Local energies of the spin-½ XX sawtooth chain with a field along x

Each cell n ∈ ℤ has spins aₙ and bₙ of length ½ (ħ = 1), and

H = Σₙ [aˣₙbˣₙ + aʸₙbʸₙ + bˣₙaˣₙ₊₁ + bʸₙaʸₙ₊₁ − (aˣₙaˣₙ₊₁ + aʸₙaʸₙ₊₁) − 0.25 (aˣₙ + bˣₙ)].

Bound the ground-state energy per cell, e, by Barta's inequality with Jastrow functions.

Bounds are rounded outwards (lower ones down, upper ones up). Gaps come from the printed bounds.

No pattern of turns by π about z, repeating every one or two cells, makes all off-diagonal elements negative. So replace each by minus its size, which gives an energy e′ ≤ e. The gaps below include e − e′. The ground state is then nonnegative, so for any ψ > 0, e′ is an average of the local energy Hψ/ψ per cell over configurations, and at least its minimum. A pattern lists the sites in the order a₁, b₁, a₂, … and repeats.

For ψ = 1 the local energy is −0.25 on ↑↑, −1.25 on ↑↓, −0.75 on ↑↑↑↓, −7/12 on ↑↑↑↑↑↓ and −11/12 on ↑↑↑↑↓↑, and a search of all patterns finds nothing lower than −1.25.

For ψ = Πₙ u^(2 (aᶻₙbᶻₙ + bᶻₙaᶻₙ₊₁)) v^(2 aᶻₙaᶻₙ₊₁), lowering aᶻₙ and raising bᶻₙ multiplies ψ by u^(−2bᶻₙ₋₁ + 2aᶻₙ₊₁) v^(−2aᶻₙ₋₁ − 2aᶻₙ₊₁); lowering bᶻₙ and raising aᶻₙ₊₁, by u^(−2aᶻₙ + 2bᶻₙ₊₁) v^(2aᶻₙ + 2aᶻₙ₊₂); lowering aᶻₙ and raising aᶻₙ₊₁, by u^(−2bᶻₙ₋₁ + 2bᶻₙ₊₁) v^(−2aᶻₙ₋₁ + 2aᶻₙ₊₂); lowering aᶻₙ, by u^(−2bᶻₙ₋₁ − 2bᶻₙ) v^(−2aᶻₙ₋₁ − 2aᶻₙ₊₁); lowering bᶻₙ, by u^(−2aᶻₙ − 2aᶻₙ₊₁) (with the values before the move).

pattern | local energy | at u = 20/23, v = 17/19
↑↑ | −0.125(u⁻²v⁻² + u⁻²) | −0.3718
↑↓ | −1.125u²v⁻² − 0.125u² | −1.15711
↑↑↑↓ | −0.0625(u⁻² + u²) − 0.625v⁻² | −0.9106
↑↑↓↑ | −0.125 − 0.0625(u⁻²v² + u²v²) − v² | −1.0296
↑↑↓↓ | −0.125 − 0.5u⁻²v² − 0.625v² | −1.1547
↑↑↓↑↓↓ | −0.625 − (1/6)u⁻²v² − (1/24)v² − (5/12)u² | −1.1499
↑↑↓↓↓↑↑↓ | −0.4375 − 0.28125u⁻² − 0.25v⁻² − 0.03125u² | −1.1454

Each piece of the local energy depends on at most seven consecutive spins, so a configuration is a path through overlapping words, and the lowest is a cycle. The table shows a few, including the lowest from a search of them all, the pattern ↑↓, so e ≥ −1.1572.

A matrix-product state of bond dimension 32 gives e ≤ −0.880. Each row below optimizes one factor for every product of z components of its type and of even degree. Distances count places in the order above. The factors printed above were simplified, so a row of the same type can do better. A gap is the distance to −0.880 as a fraction of |e| ≈ 0.880.

products | factors | e ≥ | gap | some lowest patterns | time
pairs, distance ≤ 1 | 2 | −1.25 | 42% | ↓↑, ↑↑↓↓, ↑↓↓↑ | 0.01 s
pairs, distance ≤ 2 | 4 | −1.154 | 31% | ↓↑, ↑↑↓↓, ↑↓↓↑ | 0.01 s
pairs, distance ≤ 3 | 6 | −1.148 | 30% | ↓↑, ↑↑↑↓↓↓, ↑↑↓↑↓↓ | 0.03 s
pairs, distance ≤ 4 | 8 | −1.122 | 28% | ↓↑, ↑↑↓↑↓↓, ↑↑↓↓↑↓ | 0.07 s
pairs, distance ≤ 5 | 10 | −1.117 | 27% | ↓↑, ↑↑↓↓, ↑↓↓↑ | 0.2 s
pairs, distance ≤ 6 | 12 | −1.106 | 26% | ↓↑, ↑↑↑↑↓↓↓↓↓↑, ↑↑↑↓↓↑↓↓↓↑↑↓ | 1 s
degree ≤ 4, distance ≤ 3 | 8 | −1.143 | 30% | ↓↑, ↑↑↓↑↓↓, ↑↑↓↓↑↓ | 0.03 s
degree ≤ 4, distance ≤ 4 | 16 | −1.118 | 27% | ↑↓, ↓↑, ↑↑↓↑↓↓ | 0.1 s

So local energies and that state give −1.106 ≤ e ≤ −0.880. The lower bound comes from the optimized factors of the row “pairs, distance ≤ 6”, by a separate certificate that is not printed. For comparison, locally translation-invariant density matrices on seven spins give e ≥ −0.905 (0.3 s), a gap of 0.025, which is 9.0 times narrower than the 0.226 of local energies. Altogether, with those density matrices, −0.905 ≤ e ≤ −0.880.